Ten quantum particles joined as a tree with three leaves: bounds from springs

Ten distinguishable particles of mass 1 move in the three-dimensional continuum at zero total momentum. They are bonded along 1–2, 1–3, 2–6, 3–4, 4–5, 6–7, 6–9, 7–8, 9–10, and H = Σpᵢ²/2mᵢ + Σ_bonds v(r), with ħ = 1. Bound the ground-state energy E for v = −1/r and v = r⁶.

Bounds are rounded outwards (lower ones down, upper ones up), and the constants in their formulas in the safe direction. Percentages come from the printed numbers.

If the kinetic energy is at least Σap², with each p conjugate to its bond, then E is at least the sum of the lowest levels e(a) of ap² + v. The naive split divides each particle's 1/2m equally among its bonds. Any springs kr²/2 on the bonds give a split that wastes nothing: if their ground state has ⟨r²⟩ = (3/2)D on a bond, then a = kD²/2 and p = Σₗ⟨rₗ·r⟩pₗ/⟨r²⟩ (optimized Hall–Post). In the tables D, a and e are rounded down in turn, and sums count each bond of a row. For k = 1 the normal modes' z = ω² solve (z − 2)(z² − 3z + 1)(z² − 5z + 5)(z⁴ − 8z³ + 18z² − 10z + 1) = 0, and are 0.128, 0.382, 0.630, 1.38, 2, 2.62, 2.80, 3.62, 4.45, so Σω = ΣD ≈ 11.66.
bonds | naive a | D | a
1–2 | 1/4 + 1/4 = 1/2 | 1.27386 | 0.81135
1–3 | 1/4 + 1/4 = 1/2 | 1.28130 | 0.82086
2–6 | 1/4 + 1/6 = 5/12 | 1.23678 | 0.76481
3–4 | 1/4 + 1/4 = 1/2 | 1.29328 | 0.83628
4–5 | 1/4 + 1/2 = 3/4 | 1.35809 | 0.92220
6–7, 6–9 | 1/6 + 1/4 = 5/12 | 1.25334 | 0.78543
7–8, 9–10 | 1/4 + 1/2 = 3/4 | 1.35484 | 0.91779

For v = −1/r, scaling gives e(a) = −0.25/a. The best springs obey k ∝ 1/D^(3/2), solved by iteration (0.1 s) and rounded.
bond | naive e | e at k = 1 | tuned k | D | a | e
1–2 | −0.5000 | −0.3082 | 0.89 | 1.3478 | 0.8083 | −0.3093
1–3 | −0.5000 | −0.3046 | 0.85 | 1.3906 | 0.8218 | −0.3043
2–6 | −0.6000 | −0.3269 | 1 | 1.2473 | 0.7778 | −0.3215
3–4 | −0.5000 | −0.2990 | 0.79 | 1.4590 | 0.8408 | −0.2974
4–5 | −0.3334 | −0.2711 | 0.62 | 1.7138 | 0.9105 | −0.2746
6–7 (×2) | −0.6000 | −0.3183 | 0.93 | 1.3098 | 0.7977 | −0.3135
7–8 (×2) | −0.3334 | −0.2724 | 0.65 | 1.6637 | 0.8995 | −0.2780
Summing over bonds gives E ≥ −4.3002 (naive), −2.6912 (k = 1) and −2.6901 (tuned k). Parabolas α + 0.0233 kr²/2 that touch v lie above it, so envelope theory gives Σα + (3/2)Σω ≤ −3.5863 + 15.6653 × √0.0233, and E ≤ −1.1950. A Gaussian with variances sD has ⟨H⟩ ≤ 3.9164/s − 5.9797/√s, so E ≤ −2.2825 at s = 1.72. Write it as exp(−ρ²/4s). Any function of this hyperradius ρ sees at most −0.58021∇² − 30.198/ρ in 27 dimensions, the operator that reproduces those terms, so E ≤ −2.3250. On a tree, a product of two-body ground states has no cross terms, so E ≤ 9 e(1) ≤ −2.2500.
Thus −2.6901 ≤ E ≤ −2.3250. Relative to the best upper bound, the three splits fall short by 85%, 16% and 16%, and the envelope misses by 49%. Tuning the springs closes under 1% of the gap left at k = 1.

For v = r⁶, scaling gives e(a) ≥ 4.33859 a^(3/4). The best springs obey k ∝ D², solved by iteration (0.09 s) and rounded.
bond | naive e | e at k = 1 | tuned k | D | a | e
1–2 | 2.579 | 3.7089 | 0.94 | 1.31522 | 0.81300 | 3.7146
1–3 | 2.579 | 3.7415 | 0.94 | 1.32120 | 0.82041 | 3.7400
2–6 | 2.250 | 3.5482 | 0.91 | 1.29401 | 0.76188 | 3.5380
3–4 | 2.579 | 3.7941 | 0.95 | 1.32582 | 0.83495 | 3.7896
4–5 | 3.496 | 4.0828 | 1 | 1.35978 | 0.92450 | 4.0905
6–7 (×2) | 2.250 | 3.6197 | 0.92 | 1.30404 | 0.78223 | 3.6086
7–8 (×2) | 3.496 | 4.0682 | 1 | 1.35772 | 0.92170 | 4.0812
Summing over bonds gives E ≥ 24.975 (naive), 34.2513 (k = 1) and 34.2523 (tuned k). Parabolas α + 4.99 kr²/2 that touch v lie below it, so envelope theory gives Σα + (3/2)Σω ≥ −12.714 + 17.084 × √4.99, and E ≥ 25.448. A Gaussian with variances sD has ⟨H⟩ ≤ 4.2713/s + 2208.6 s³, so E ≤ 35.742 at s = 0.159. Functions of its hyperradius see at most −0.63279∇² + 0.090990 ρ⁶ in 27 dimensions, so E ≤ 35.438. On a tree, a product of two-body ground states has no cross terms, so E ≤ 9 e(1) ≤ 39.048, as e(1) ≤ 4.3386.
Thus 34.2523 ≤ E ≤ 35.438. Relative to the best upper bound, the three splits fall short by 30%, 3.3% and 3.3%, and the envelope misses by 28%. Tuning the springs closes under 1% of the gap left at k = 1.